Raising a lower bound a few operators at a time: 8 electrons in 6 orbitals of hypofluorous acid with its O–H bond stretched to 2.20 Å

Hypofluorous acid (FHO, SMILES OF), with its O–H bond stretched from 0.97 to 2.20 Å. Bond lengths in Å: O–F 1.39. We keep 8 electrons in 6 atom-centred combinations of RHF/cc-pVDZ orbitals, and freeze the other 10. They are 1 = s(O), 2 = sp(O→F), 3 = sp(F→O), 4 = p(O→H), 5 = s(H), 6 = pz(O).

Let a_p and b_p remove an up and a down electron from orbital p, and E_pq = a_p†a_q + b_p†b_q. Then H = Σ h_pq E_pq + ½ Σ (pq|rs) (E_pq E_rs − δ_qr E_ps) is defined by these rounded integrals, with h_pq = h_qp and (pq|rs) = (qp|rs) = (rs|pq). Any others are set to zero. That can drop small repulsion integrals. With that and the rounding, this H is only a model of the active space. Energies are in millihartree.
h11 = −5437, h22 = −5172, h33 = −3724, h44 = −4830, h55 = −2163, h66 = −4913, h12 = −294, h13 = −210, h14 = −99, h15 = −34, h23 = −389, h24 = −44, h25 = −12, h34 = −34, h35 = 11, h45 = 47
(11|11) = 845, (11|22) = 769, (11|33) = 379, (11|44) = 751, (11|55) = 239, (11|66) = 778, (22|22) = 922, (22|33) = 503, (22|44) = 745, (22|55) = 239, (22|66) = 767, (33|33) = 1066, (33|44) = 403, (33|55) = 206, (33|66) = 404, (44|44) = 784, (44|55) = 264, (44|66) = 717, (55|55) = 637, (55|66) = 239, (66|66) = 818
(12|12) = 120, (13|13) = 5, (14|14) = 141, (16|16) = 152, (23|23) = 14, (24|24) = 50, (26|26) = 53, (45|45) = 4, (46|46) = 41
(11|12) = −45, (11|13) = 22, (11|14) = −27, (11|23) = −10, (11|24) = −13, (11|25) = 4, (11|34) = 3, (11|35) = −2, (11|45) = −21, (22|12) = 79, (22|13) = 14, (22|23) = 15, (22|24) = 10, (22|25) = 3, (22|34) = 3, (22|35) = −3, (22|45) = −21, (33|12) = 81, (33|13) = −42, (33|14) = −3, (33|15) = 3, (33|23) = 10, (33|24) = 9, (33|25) = 3, (33|34) = −4, (33|35) = −9, (33|45) = −11, (44|12) = 21, (44|13) = 13, (44|14) = 32, (44|24) = 10, (44|25) = 3, (44|34) = 3, (44|45) = −18, (55|12) = −4, (55|13) = 2, (55|14) = 34, (55|15) = −7, (55|24) = 4, (55|34) = 3, (55|35) = 3, (55|45) = −6, (66|12) = 25, (66|13) = 13, (66|14) = 6, (66|24) = 3, (66|25) = 3, (66|34) = 2, (66|35) = −2, (66|45) = −19
(12|13) = −11, (12|14) = −12, (12|15) = 2, (12|23) = 19, (12|24) = 8, (12|45) = −2, (13|23) = 2, (14|15) = −7, (14|24) = 29, (14|34) = 2, (14|35) = 2, (14|45) = 5, (16|26) = 34, (16|36) = 3, (16|46) = 13, (23|24) = 3, (24|25) = −2, (26|46) = 4, (46|56) = −2

E₀ is the lowest energy of this finite-basis H for N↑ = 4 up and N↓ = 4 down electrons. Write u_p = a_p†a_p and d_p = b_p†b_p for the occupations. ⟨H⟩ is linear in the moments, the expectation values of normal-ordered products, which make up the reduced density matrices (RDMs). As H is real, we can take the state to be real, so that a product and its adjoint have the same moment. We also average every state over exchanging up and down, so that ⟨d1⟩ = ⟨u1⟩ and so on. Minimizing ⟨H⟩ over all values of the moments that meet a chosen set of necessary conditions is a semidefinite program, and gives a lower bound (the variational 2-RDM method, or bootstrap).

The N-representability conditions that we impose are:
- Sum rules: ⟨(N↑ − 4)X⟩ = ⟨(N↓ − 4)X⟩ = 0, where X is 1, a_p†a_q or b_p†b_q.
- Box bounds: a product of occupations has a moment between 0 and 1, and any other moment is within ±0.5.
- ⟨A†A⟩ ≥ 0 for each single operator A that is a product of one or two creators or annihilators.
- The square O†O has ⟨O†O⟩ ≥ 0 for every real combination O of the operators in a chosen basis, so that their moment matrix ⟨A†B⟩ is positive semidefinite. It has a block for each way of changing N↑ and N↓, up to exchanging them: a†a (with b†b and 1), a†b, aa, ba, a†a†, a†b†, a and a†. Complete blocks give the P (pair), Q (hole pair) and G (particle–hole) conditions.

This H is small enough to diagonalize, so we do that first. To make a trial state, we take the main kets of the exact lowest state, and optimize and round their amplitudes. This trial state, which we don't normalize, gives an upper bound. In its kets, pq creates the singlet pair a_p†b_q† + a_q†b_p†, and pp creates a_p†b_p†.
ψ = 50|11 23 45 66⟩ + 41|11 33 45 66⟩ + 29|11 22 45 66⟩ + 21|11 33 44 66⟩ + 20|11 23 44 66⟩ + 10|11 22 44 66⟩ + 9|11 23 55 66⟩ + 7|11 22 55 66⟩ + 6|11 33 55 66⟩ + 4|11 24 35 66⟩ − 3|13 22 45 66⟩ − 3|15 23 44 66⟩ − 3|15 33 44 66⟩ − 3|22 33 45 66⟩ − 2|11 22 33 45⟩ − 2|11 35 44 66⟩ − 2|12 33 45 66⟩ − 2|15 22 44 66⟩ − 2|22 33 44 66⟩ − |11 25 44 66⟩ + |11 34 55 66⟩ − |13 22 44 66⟩ − |14 23 55 66⟩ − |14 33 55 66⟩ − |23 44 55 66⟩
Its energy is U ≈ −22226.286, and its correlation energy, counted from the determinant of its most occupied natural orbitals, is 168. The orbitals hold 1.99, 0.88, 1.13, 1.07, 0.93 and 2.00 electrons. By the gap we mean U minus the lower bound, and by a gain or loss a rise or fall of the lower bound. We also solve with complete blocks beforehand, and use that bound and E₀ to judge our progress and decide when to stop.

We start with the operators that act only within orbitals {1, 4}, {2, 3} or {5, 6}:
Complete blocks: a, a†
Block a†a: 1, u1, a1†a4, u2, a2†a3, a3†a2, u3, a4†a1, u4, u5, a5†a6, a6†a5, u6, d1, b1†b4, d2, b2†b3, b3†b2, d3, b4†b1, d4, d5, b5†b6, b6†b5, d6
Block a†b: a1†b1, a1†b4, a2†b2, a2†b3, a3†b2, a3†b3, a4†b1, a4†b4, a5†b5, a5†b6, a6†b5, a6†b6
Block aa: a4a1, a3a2, a6a5
Block ba: b1a1, b4a1, b2a2, b3a2, b2a3, b3a3, b1a4, b4a4, b5a5, b6a5, b5a6, b6a6
Block a†a†: a1†a4†, a2†a3†, a5†a6†
Block a†b†: a1†b1†, a1†b4†, a2†b2†, a2†b3†, a3†b2†, a3†b3†, a4†b1†, a4†b4†, a5†b5†, a5†b6†, a6†b5†, a6†b6†
The bound is then −23962.

At each step we look for single operators or small groups that would rule out the current minimizer, and shortlist them, mainly by cheap estimates that use ψ. We try each candidate by solving again, and keep the one that raises the bound most per operator. Those that we show or work through are picked afterwards: the winner, and a sample that favours large gains and violations. Choices are made before rounding, and ties or very near ties are broken arbitrarily. Gains, losses and computed bounds follow from the rounded gaps, so a very small gain or loss shows as zero. Moments, matrix entries, weights and other diagnostics are each rounded from unrounded values, so they can disagree in the last digits, or show as zero when small. Numbers are computed in floating point unless they are called proved. Proved bounds are rounded outwards, and the windows between them come from the printed numbers, as do percentages. By the minimizer we mean the optimal moments, taken near their analytic centre if they aren't unique.

In tables, O combines the new operators, and perhaps some already in the basis, so that its square has a negative average at the minimizer.

Steps 1 to 11, showing only what we keep:
step | gap | add | O | ⟨O†O⟩ | in ψ | gain
1 | 1736 | a1†a2 | a1†a2 − 0.6 d1 + 0.6 d2 + 0.6 d3 | −1.8 | 0.01 | 787
2 | 949 | a4†a2 | a4†a2 − 0.6 d1 + 0.6 b2†b3 + 0.6 d3 | −1.6 | 0.22 | 193
3 | 756 | a1†a3 | a1†a3 + 0.7 b3†b2 − 0.7 d3 | −1.3 | 0.03 | 164
4 | 592 | a4†a5 | a4†a5 − 0.7 a1†a2 − 0.7 a1†a3 + 0.7 b1†b4 | −1.6 | 0.47 | 93
5 | 499 | a1†b2 | a1†b2 − a6†b6 | −0.90 | 0.003 | 83
6 | 416 | a1†b2† | a1†b2† + a6†b6† | −1.0 | <0.01 | 82
7 | 334 | a4†b5 | a1†b1 + a4†b5 | −1.0 | 0.02 | 58
8 | 275.5 | a5†a3 | a5†a3 − 0.7 a1†a3 + 0.7 a1†a4 + 0.7 b1†b4 | −1.8 | 0.30 | 51.1
9 | 224.4 | b5†b1 | b5†b1 + 0.9 a1†a2 − 0.9 a1†a4 | −1.3 | 0.53 | 48.1
10 | 176.3 | a4†a3 | a4†a3 + 0.8 b1†b4 + 0.6 b4†b1 | −1.1 | 0.44 | 26.7
11 | 149.6 | a2†b4† | a6†b6† + 0.9 a2†b4† | −0.78 | 0.20 | 17.0

The dual solution is a certificate: it writes ⟨H⟩ as the bound plus nonnegative terms, such as weighted squares. A term's slack is its value in ψ, so the slacks add up to the gap and show where the bound, or ψ, falls short. In a tight certificate, an operator's square can therefore have a large weight only if the operator nearly annihilates ψ. A certificate's split into squares isn't unique, so squares that we quote in different places can come from different splits.

Step 12. The gap is 132.6. We try 31 candidates, and show 8.
Slack in each block or other part of the certificate, leaving out any that rounds to zero: box bounds 54, a†a 44, a†b 20, ba 2, a†b† 9, a 4.
Terms with most slack, taking at most one from each block: the square of a1†b1 − 0.46 a4†b5 − 0.46 a6†b6 − 0.43 a2†b2 + … with weight 231 has 17; the square of d1 − 0.79 d5 − 0.79 u5 − 0.6 a1†a3 + … with weight 96 has 13.
The off-diagonal moments that lower the minimizer's energy most, relative to ψ, are ⟨a1†a3⟩ = 0.07 (0.00 in ψ; coefficient −840 in ⟨H⟩, counting every term with this moment), ⟨a1†b6†b1a6⟩ = −0.09 (0.00 in ψ; coefficient 304 in ⟨H⟩), ⟨d3a1†a2⟩ = −0.06 (−0.01 in ψ; coefficient 324 in ⟨H⟩) and ⟨a4†b6†b4a6⟩ = −0.20 (0.00 in ψ; coefficient 82 in ⟨H⟩).
add | O | ⟨O†O⟩ | in ψ | gain
a1†a5, b1†b2 | a1†a5 + b1†b2 | −0.93 | 0.007 | 23.0
b2†b5 | b2†b5 − 0.9 u5 + 0.7 d6 | −1.2 | 0.55 | 17.1
b5†b4 | a1†a2 − 0.7 b5†b4 | −0.42 | 0.26 | 14.7
a2†b5 | a2†b5 − 0.8 a1†b1 + 0.8 a1†b4 | −1.4 | 0.24 | 13.0
a5†b2 | a5†b2 − 0.8 a1†b1 + 0.7 a5†b5 | −1.6 | 0.44 | 14.5
a6a2, a6a3, a6a4 | a6a5 + 0.9 a6a2 − 0.4 a6a3 − 0.3 a6a4 | −0.60 | 0.45 | 1.4
a2†b5† | a5†b5† − 0.8 a2†b5† | −1.0 | 0.28 | 12.2
a5†b2† | a5†b5† − 0.8 a5†b2† | −1.0 | 0.28 | 13.0
We keep b2†b5, which moves an electron from s(H) to sp(O→F). The new certificate has b2†b5 in the square of d2 + 0.92 b1†b4 + 0.75 b2†b5 − 0.3 a4†a2 + …, with weight 18, and its cross terms with b2†b5 supply all of the coefficient −8 of ⟨a2†b2†b5a4⟩ in ⟨H⟩.

Step 13. The gap is 115.5. We try 31 candidates, and show 8.
The minimizer has ⟨a1†b3†b6a6⟩ = −0.5 (0.00 in ψ; coefficient 12 in ⟨H⟩), ⟨u6d6⟩ = 0.53 (1.00 in ψ), ⟨u1⟩ = 0.95, ⟨u3⟩ = 0.57, ⟨u6⟩ = 0.76 and ⟨u1d3⟩ = 0.54. For O = a1†b3† + a6†b6†,
⟨O†O⟩ = [1 − ⟨u1⟩ − ⟨u3⟩ + ⟨u1d3⟩] + [1 − 2⟨u6⟩ + ⟨u6d6⟩] + 2⟨a1†b3†b6a6⟩ = 0.02 + 0.01 − 1.00 = −0.97, against less than 0.01 in ψ.
Adding a1†b3† gains 8.1.
Other candidates:
add | O | ⟨O†O⟩ | in ψ | gain
b1†b2, b5†b4 | b1†b2 − 0.7 a4†a5 − 0.5 b5†b4 | −0.93 | 0.38 | 27.3
b5†b4 | a1†a2 − 0.7 b5†b4 | −0.42 | 0.26 | 13.7
a1†b3, a3†b1, a4†b2 | a6†b6 − 0.7 a1†b3 − 0.6 a4†b2 − 0.5 a3†b1 | −1.4 | 0.19 | 22.5
a2†b5 | a1†b4 + 0.8 a2†b5 | −0.67 | 0.15 | 10.6
a5†b2 | a1†b1 − 0.9 a5†b2 | −0.70 | 0.18 | 7.5
a2†a5† | a1†a4† − 0.8 a2†a5† | −0.67 | 0.19 | 4.1
a5†b2† | a4†b1† − 0.8 a5†b2† | −0.56 | 0.20 | 5.8
We keep b5†b4, which moves an electron from p(O→H) to s(H).

Step 14. The gap is 101.8. We try 30 candidates, and show 6.
The minimizer has ⟨a1†b3†b6a6⟩ = −0.5 (0.00 in ψ; coefficient 12 in ⟨H⟩), ⟨u6d6⟩ = 0.63 (1.00 in ψ), ⟨u1⟩ = 0.96, ⟨u3⟩ = 0.57, ⟨u6⟩ = 0.81 and ⟨u1d3⟩ = 0.55. For O = a3†b1† + a6†b6†,
⟨O†O⟩ = [1 − ⟨u1⟩ − ⟨u3⟩ + ⟨u1d3⟩] + [1 − 2⟨u6⟩ + ⟨u6d6⟩] + 2⟨a1†b3†b6a6⟩ = 0.02 + 0.01 − 1.00 = −0.97, against less than 0.01 in ψ.
Adding a3†b1† gains 7.6.
Other candidates:
add | O | ⟨O†O⟩ | in ψ | gain
a2†a1 | a2†a1 − 0.9 a4†a5 − 0.7 b5†b4 | −0.65 | 1.2 | 15.3
a2†b5 | a1†b4 + 0.8 a2†b5 | −0.66 | 0.15 | 10.8
a5†b2 | a1†b1 − 0.9 a5†b2 | −0.71 | 0.18 | 7.7
a2†a5† | a1†a4† − 0.8 a2†a5† | −0.65 | 0.19 | 4.1
a1†b3† | a1†b3† + a6†b6† | −1.0 | <0.01 | 7.9
We keep a2†a1, which moves an electron from s(O) to sp(O→F).

Step 15. The gap is 86.5. We try 31 candidates, and show 7.
Slack by part: box bounds 24, a†a 33, a†b 16, ba 1, a†b† 11, a 1, a† 1.
Terms with most slack: the square of a1†b1 − 0.45 a6†b6 − 0.42 a2†b2 + 0.34 a4†b4 + … with weight 285 has 15; 16(0.5 + ⟨a2†b6†b4a6⟩) has 8.
Off the diagonal, the energy is lowered most by ⟨a1†a3⟩ = 0.04 (0.00 in ψ; coefficient −840 in ⟨H⟩), ⟨a4†b6†b4a6⟩ = −0.18 (0.00 in ψ; coefficient 82 in ⟨H⟩) and ⟨a1†b6†b1a6⟩ = −0.04 (0.00 in ψ; coefficient 304 in ⟨H⟩).
The minimizer has ⟨a1†b5†b4a2⟩ = 0.24 (0.00 in ψ; coefficient −8 in ⟨H⟩), ⟨u2⟩ = 0.47, ⟨u5⟩ = 0.47, ⟨u1u2⟩ = 0.44 and ⟨u4u5⟩ = 0.15. For O = b1†b2 − 0.6 a4†a5,
⟨O†O⟩ = [⟨u2⟩ − ⟨u1u2⟩] + 0.36[⟨u5⟩ − ⟨u4u5⟩] − 1.2⟨a1†b5†b4a2⟩ = 0.030 + 0.115 − 0.288 = −0.143, against 0.17 in ψ.
Adding b1†b2 gains 5.5.
Other candidates:
add | O | ⟨O†O⟩ | in ψ | gain
a1†a6, a6†a1, b6†b3 | b6†b3 + 0.8 a1†a6 + 0.6 a6†a1 | −1.2 | <0.01 | 10.3
a4†a6 | b6†b5 − 0.8 a4†a6 | −0.44 | 0.30 | 3.0
a1†b3 | a1†b3 − 0.9 a6†b6 | −0.76 | 0.003 | 7.0
a4†b2 | a4†b2 − a6†b6 | −0.66 | 0.22 | 8.5
a1†b3† | a1†b3† + a6†b6† | −1.0 | <0.01 | 7.0
a3†b1† | a3†b1† + a6†b6† | −1.0 | <0.01 | 7.3
We keep a4†b2, which moves an electron from sp(O→F) to p(O→H) and flips its spin. The new certificate has a4†b2 in the square of a1†b2 + 0.93 a1†b1 + 0.87 a2†b2 − 0.66 a6†b6 + 0.15 a4†b2 + …, with weight 81, and its cross terms with a4†b2 supply all of the coefficient 16 of ⟨a2†b6†b4a6⟩ in ⟨H⟩.

If a square averages to −v at the minimizer, forcing it up to zero should raise the bound by about kv²/2, where k is its stiffness. A new operator often gains more than that, since it allows other squares too. One extra solve gives the stiffness of every square: 1/k = gᵀ(∇²Φ)⁻¹g, where g is the gradient of that average with respect to the independent moments, and Φ = −μ Σ log det is the interior-point solver's barrier, summed over the blocks and scalar inequalities, at the central path's point with μ = gap/200. These estimates can be a poor guide, so we leave them out at steps where box bounds account for much of the gap.

Step 16. The gap is 78.0. We try 31 candidates, and show 8.
(a) The minimizer has ⟨a1†b6†b3a6⟩ = −0.5 (0.00 in ψ; coefficient 12 in ⟨H⟩), ⟨u1⟩ = 0.97, ⟨u6⟩ = 0.84, ⟨u1d3⟩ = 0.56 and ⟨u6d6⟩ = 0.68. For O = a6†b6 − 0.8 a3†b1,
⟨O†O⟩ = [⟨u6⟩ − ⟨u6d6⟩] + 0.64[⟨u1⟩ − ⟨u1d3⟩] + 1.6⟨a1†b6†b3a6⟩ = 0.16 + 0.26 − 0.80 = −0.38, against 0.28 in ψ.
Adding a3†b1 would give the enlarged matrix the lowest eigenvalue −0.27, whose eigenvector's square has stiffness 360, which suggests a gain of 13. It gains 7.1.
(b) The minimizer has ⟨d3a3†a5⟩ = 0.19 (−0.01 in ψ; coefficient −36 in ⟨H⟩), ⟨d3a2†a5⟩ = −0.19 (−0.01 in ψ; coefficient 12 in ⟨H⟩), ⟨u2d3⟩ = 0.35, ⟨u3d3⟩ = 0.24, ⟨u3d5⟩ = 0.25 and ⟨d3a2†a3⟩ = 0.26. For O = b3a3 − 0.9 b3a2 − 0.9 b3a5,
⟨O†O⟩ = ⟨u3d3⟩ + 0.81⟨u2d3⟩ + 0.81⟨u3d5⟩ − 1.8⟨d3a2†a3⟩ − 1.8⟨d3a3†a5⟩ + 1.62⟨d3a2†a5⟩ = 0.24 + 0.28 + 0.20 − 0.47 − 0.34 − 0.31 = −0.40, against 0.21 in ψ.
Adding b3a5 would give eigenvalue −0.19 and stiffness 110, so we expect 2.0. It gains 2.7.
(c) The minimizer has ⟨a1†b3†b6a6⟩ = −0.5 (0.00 in ψ; coefficient 12 in ⟨H⟩) and ⟨u3⟩ = 0.57. For O = a3†b1† + a6†b6†,
⟨O†O⟩ = [1 − ⟨u1⟩ − ⟨u3⟩ + ⟨u1d3⟩] + [1 − 2⟨u6⟩ + ⟨u6d6⟩] + 2⟨a1†b3†b6a6⟩ = 0.02 + 0.00 − 1.00 = −0.98, against less than 0.01 in ψ.
Adding a3†b1† would give eigenvalue −0.49 and stiffness 380, so we expect 46. It gains 7.4.
Gains from other candidates: a3†a5 → 4.1; a5†a2 → 7.3; b4†b6 → 2.9; a1†b3 → 7.1; a1†b3† → 7.1.
We keep a3†b1†, which puts a pair into s(O) and sp(F→O). Since a3†b1† puts an electron into the nearly full s(O), it nearly annihilates ψ, and its square averages to only 0.0021 there. The new certificate has a3†b1† in the square of a1†b1† − 0.5 a1†b2† − 0.49 a3†b2† + 0.14 a3†b1† + …, with weight 444.

Step 17. The gap is 70.6. We try 30 candidates, and show 8.
The minimizer has ⟨a4†b5†b6a6⟩ = 0.5 (0.00 in ψ; coefficient −8 in ⟨H⟩), ⟨u5⟩ = 0.47, ⟨u6⟩ = 0.85, ⟨u4u6⟩ = 0.52 and ⟨u5u6⟩ = 0.33. For O = b6†b5 − 0.8 a4†a6,
⟨O†O⟩ = [⟨u5⟩ − ⟨u5u6⟩] + 0.64[⟨u6⟩ − ⟨u4u6⟩] − 1.6⟨a4†b5†b6a6⟩ = 0.14 + 0.21 − 0.80 = −0.45, against 0.30 in ψ.
Adding a4†a6 would give eigenvalue −0.32 and stiffness 180, so we expect 9.2. It gains 3.0.
Other candidates:
add | lowest eigenvector of the enlarged matrix | eigenvalue −v | eigenvector's square in ψ | k | kv²/2 | gain
b1†b5 | 0.7 b1†b5 − 0.4 b3†b2 − 0.3 d2 + 0.3 a1†a2 + … | −0.16 | 0.013 | 170 | 2.2 | 6.0
b4†b5 | 0.7 a1†a2 − 0.6 b4†b5 − 0.2 d5 + 0.1 b2†b5 + … | −0.18 | 0.13 | 140 | 2.3 | 6.4
b4†b6 | 0.7 a6†a5 − 0.6 b4†b6 + 0.2 b6†b5 − 0.2 b5†b6 + … | −0.32 | 0.14 | 180 | 9.2 | 3.0
a1†b3 | 0.7 a1†b3 − 0.7 a6†b6 + 0.07 a4†b4 − 0.07 a4†b5 + … | −0.44 | 0.001 | 310 | 30 | 6.7
a3†b1 | 0.8 a6†b6 − 0.6 a3†b1 − 0.1 a4†b5 − 0.1 a4†b4 + … | −0.28 | 0.13 | 350 | 14 | 7.1
a6†b4 | 0.8 a6†b4 + 0.6 a5†b6 − 0.2 a6†b5 | −0.26 | 0.19 | 220 | 7.4 | 4.8
a5†b4† | 0.8 a6†b6† − 0.6 a5†b4† − 0.2 a5†b5† + 0.08 a2†b2† + … | −0.39 | 0.12 | 190 | 14 | 5.8
We keep a3†b1, which moves an electron from s(O) to sp(F→O) and flips its spin.

Step 18. The gap is 63.5. We try 29 candidates, and show 12.
Slack by part: box bounds 4, a†a 30, a†b 16, ba 1, a†b† 11, a 1, a† 1.
(a) The minimizer has ⟨a4†b5†b4a5⟩ = −0.04 (0.45 in ψ; coefficient 8 in ⟨H⟩) and ⟨a4†b4†b5a5⟩ = −0.04 (0.03 in ψ; coefficient 8 in ⟨H⟩). For A = a4†b5, B = a5†b4, C = a4†b4 and D = a5†b5,
⟨A†A⟩ = ⟨u5⟩ − ⟨u4d5⟩ = 0.027
⟨A†B⟩ = −⟨a4†b4†b5a5⟩ = 0.039, ⟨B†B⟩ = ⟨u4⟩ − ⟨u4d5⟩ = 0.22
⟨A†C⟩ = ⟨a4†a5⟩ − ⟨d4a4†a5⟩ = 0.031, ⟨B†C⟩ = −⟨d4a4†a5⟩ = −0.20, ⟨C†C⟩ = ⟨u4⟩ − ⟨u4d4⟩ = 0.32
⟨A†D⟩ = −⟨d5a4†a5⟩ = −0.10, ⟨B†D⟩ = ⟨a4†a5⟩ − ⟨d5a4†a5⟩ = 0.13, ⟨C†D⟩ = −⟨a4†b5†b4a5⟩ = 0.04, ⟨D†D⟩ = ⟨u5⟩ − ⟨u5d5⟩ = 0.46
So O = A − 0.7B − 0.5C + 0.4D has ⟨O†O⟩ = −0.11, against 0.082 in ψ.
Adding a5†b4 would give eigenvalue −0.093 and stiffness 670, so we expect 2.9. It gains 7.0.
(b) The minimizer has ⟨a4†b5†b6a6⟩ = 0.5 (0.00 in ψ; coefficient −8 in ⟨H⟩), ⟨u6d6⟩ = 0.72 (1.00 in ψ), ⟨u4⟩ = 0.66, ⟨u5⟩ = 0.47, ⟨u6⟩ = 0.86 and ⟨u4d5⟩ = 0.44. For O = a6†b6† − 0.7 a4†b5†,
⟨O†O⟩ = [1 − 2⟨u6⟩ + ⟨u6d6⟩] + 0.49[1 − ⟨u4⟩ − ⟨u5⟩ + ⟨u4d5⟩] − 1.4⟨a4†b5†b6a6⟩ = 0.00 + 0.15 − 0.70 = −0.55, against 0.22 in ψ.
Adding a4†b5† would give eigenvalue −0.39 and stiffness 200, so we expect 15. It gains 5.4.
(c) The minimizer has ⟨a1†b4†b3a4⟩ = −0.100 (0.00 in ψ; coefficient 8 in ⟨H⟩), ⟨u4d4⟩ = 0.34 (0.09 in ψ), ⟨u3⟩ = 0.572 and ⟨u1d3⟩ = 0.561. For O = a1†b3 − 0.3 a4†b4,
⟨O†O⟩ = [⟨u3⟩ − ⟨u1d3⟩] + 0.09[⟨u4⟩ − ⟨u4d4⟩] + 0.6⟨a1†b4†b3a4⟩ = 0.0110 + 0.0288 − 0.0600 = −0.0202, against 0.043 in ψ.
Adding a1†b3 would give eigenvalue −0.043 and stiffness 770, so we expect 0.7. It gains 1.8.
Gains from other candidates: a1†a5 → 6.1; a4†a6 → 2.9; b4†b5 → 6.6; b4†b6 → 2.9; a2†b5 → 5.5; b5a3 → 3.1; b3a5 → 3.1; a4†b5† and a5†b4† → 7.1; a5†b4† → 5.7.
We keep a5†b4, which moves an electron from p(O→H) to s(H) and flips its spin. The new certificate has a5†b4 in the square of a1†b1 − 0.57 a6†b6 + 0.49 a4†b4 + 0.3 a5†b4 + …, with weight 156, and its cross terms with a5†b4 supply −47 of the coefficient −72 of ⟨d4a4†a5⟩ in ⟨H⟩.

Step 19. The gap is 56.5. We try 29 candidates, and show 10.
Terms with most slack: the square of a1†b1 − 0.46 a2†b2 + 0.39 a4†b4 − 0.39 a6†b6 + … with weight 287 has 9; the square of a1†a2 + 0.95 d3 − 0.85 d5 − 1.07 + … with weight 64 has 8.
Off the diagonal, the energy is lowered most by ⟨a4†a5⟩ = 0.17 (0.27 in ψ; coefficient 188 in ⟨H⟩), ⟨a1†b6†b1a6⟩ = −0.05 (0.00 in ψ; coefficient 304 in ⟨H⟩) and ⟨a1†a3⟩ = 0.018 (0.001 in ψ; coefficient −840 in ⟨H⟩).
add | eigenvector | −v | in ψ | k | kv²/2 | gain
a4†a6 | 0.7 b6†b5 − 0.6 a4†a6 + 0.3 a6†a5 − 0.1 a5†a6 + … | −0.32 | 0.15 | 200 | 10 | 3.0
a5†a2 | 0.6 a5†a2 + 0.3 a1†a3 − 0.3 a5†a3 + 0.3 u5 + … | −0.26 | 0.043 | 94 | 3.2 | 7.1
b1†b5 | 0.7 b1†b5 − 0.4 b3†b2 + 0.3 a1†a2 − 0.3 d2 + … | −0.20 | 0.031 | 110 | 2.2 | 5.6
a2†b5 | 0.6 a2†b5 + 0.5 a1†b4 − 0.4 a2†b3 + 0.2 a2†b2 + … | −0.37 | 0.11 | 98 | 6.7 | 6.6
b5a3 | 0.7 b3a3 − 0.6 b5a3 − 0.3 b2a3 − 0.3 b3a2 + … | −0.20 | 0.087 | 130 | 2.6 | 3.4
b5a4, b4a5 | 0.6 b6a6 − 0.5 b5a4 − 0.5 b4a5 + 0.3 b5a5 + … | −0.30 | 0.68 | 70 | 3.2 | 5.4
b3a5 | 0.7 b3a3 − 0.6 b3a5 − 0.3 b3a2 − 0.3 b2a3 + … | −0.20 | 0.087 | 130 | 2.6 | 3.4
a1†a2†, a3†a5† | 0.7 a1†a2† + 0.5 a2†a3† + 0.5 a3†a5† + … | −0.10 | 0.056 | 390 | 2.0 | 3.5
a4†b5† | 0.8 a6†b6† − 0.6 a4†b5† − 0.1 a5†b5† − 0.08 a4†b1† + … | −0.40 | 0.14 | 240 | 19 | 5.1
a5†b4† | 0.8 a6†b6† − 0.6 a5†b4† − 0.1 a5†b5† − 0.08 a1†b4† + … | −0.40 | 0.14 | 240 | 19 | 5.6
We keep a5†a2, which moves an electron from sp(O→F) to s(H). The operator a5†a2 − 0.9 a5†a3 takes an electron from the antibonding combination of sp(O→F) and sp(F→O), φ2 − 0.9φ3 (where φ_p is orbital p), which holds only 0.03 up electrons. So its square averages to only 0.031 in ψ, against 0.24 for a5†a2 alone. The new certificate has a5†a2 in the square of u5 + 0.83 a1†a2 + 0.78 a5†a2 + 0.59 a4†a2 − 0.53 a5†a3 + …, with weight 18, and its cross terms with a5†a2 supply −17 of the coefficient −76 of ⟨u2a4†a5⟩ in ⟨H⟩.

Step 20. The gap is 49.4. We try 30 candidates, and show 6.
add | eigenvector | −v | in ψ | k | kv²/2 | gain
b1†b2 | 0.7 b1†b2 − 0.5 a4†a5 − 0.2 b5†b4 + 0.2 a2†a1 + … | −0.25 | 0.13 | 51 | 1.6 | 5.2
a1†a6† | 0.7 a1†a6† − 0.7 a5†a6† | −0.063 | 0.0001 | 740 | 1.5 | 1.5
a2†b1† | 0.7 a2†b1† + 0.6 a1†b2† + 0.2 a5†b5† + 0.2 a4†b4† + … | −0.022 | 0.011 | 3700 | 0.9 | 4.5
a4†b5† | 0.8 a6†b6† − 0.6 a4†b5† − 0.1 a5†b5† + 0.07 a2†b2† + … | −0.39 | 0.13 | 280 | 21 | 4.6
a4†b5†, a5†b4† | 0.7 a6†b6† − 0.5 a4†b5† − 0.5 a5†b4† − 0.1 a5†b5† + … | −0.61 | 0.32 | 94 | 17 | 5.3
a5†b4† | 0.8 a6†b6† − 0.6 a5†b4† − 0.1 a5†b5† + 0.07 a2†b2† + … | −0.39 | 0.13 | 280 | 21 | 5.0
We keep b1†b2, which moves an electron from sp(O→F) to s(O). Since b1†b2 puts an electron into the nearly full s(O), it nearly annihilates ψ, and its square averages to only 0.0040 there. The new certificate has b1†b2 in the square of d2 + 0.93 b1†b2 + 0.7 d1 − 2.34 + …, with weight 140, and its cross terms with b1†b2 supply −428 of the coefficient −1176 of ⟨a1†a2⟩ in ⟨H⟩.

Steps 21 to 26, showing only what we keep:
step | gap | add | O | ⟨O†O⟩ | in ψ | gain
21 | 44.2 | a5†b4† | a6†b6† − 0.7 a5†b4† | −0.55 | 0.22 | 5.6
22 | 38.6 | a1†a5 | a1†a5 + b1†b2 | −0.34 | 0.007 | 3.0
23 | 35.6 | a2†b1 | a3†b1 + 0.8 a2†b1 − 0.7 a5†b4 − 0.6 a4†b4 + 0.2 a5†b5 | −0.060 | 0.16 | 2.6
24 | 33.0 | a4†b6†, a6†b4† | a4†b6† + a6†b4† | −0.29 | <0.001 | 8.1
25 | 24.89 | b3†b5 | b3†b5 + 0.7 b2†b5 + 0.6 u2 − 0.6 a2†a3 + 0.5 a4†a5 | −0.30 | 0.14 | 2.56
26 | 22.33 | a1†b3 | a1†b3 + 0.6 a6†b6 | −0.034 | 0.0032 | 2.45

With 27 operators added, the bound is −22246.17 and the gap is 19.88. We stop here to keep the program small.

To judge what completing one block would gain, we can add up kv²/2 over the negative eigenvectors that it would have at the last minimizer:
block | lowest eigenvalue | Σ kv²/2 | gain
a†a | −0.082 | 0.07 | 10.09
a†b | −0.072 | 0.08 | 5.11
aa | −0.0086 | <0.01 | 0.07
ba | −0.090 | 0.12 | 3.88
a†a† | −0.021 | 0.12 | 2.64
a†b† | −0.12 | 0.10 | 7.18
Completing every block, which gives all of P, Q and G, would leave a gap of 6.30. Adding the T1 and T2 conditions as well, ⟨O†O + OO†⟩ ≥ 0 for every cubic O, would leave 1.713.

The sum-of-squares certificate for the conditions that we chose, rounded to rational numbers and verified in exact arithmetic, proves E₀ ≥ −22246.17. These are some of its main squares:
weight | operator | slack
423 | a3†b3† − 0.29 a2†b2† + 0.23 a2†b3† + 0.1 a3†b2† + … | 0.5
417 | u5 + 0.8 d5 + 0.31 a4†a5 − 0.93 + … | 2.2
335 | a1†a2 + 0.61 u2 + 0.38 u3 − 0.97 + … | 1.8
316 | d3 + 0.58 u3 − 0.57 b3†b2 − 0.9 + … | 1.7
288 | a2†b2 + 0.68 a3†b2 − 0.68 a2†b3 + 0.21 a1†b2 + … | 2.0
165 | d2 + 0.53 b3†b2 − 0.49 b2†b3 − 1.14 + … | 1.2
The operator a2†b3† + 1.1 a3†b3† puts an electron into the bonding combination of sp(O→F) and sp(F→O), φ2 + 1.1φ3, which already holds 0.97 up electrons. So its square averages to only 0.038 in ψ, against 0.32 for a2†b3† alone.

With the trial state, we have proved −22246.17 ≤ E₀ ≤ −22226.28, a window of 19.89, or 12% of ψ's correlation energy. Our earlier diagonalization gave E₀ ≈ −22227.91, so the lower bound is off by 18.26 and the upper by 1.63.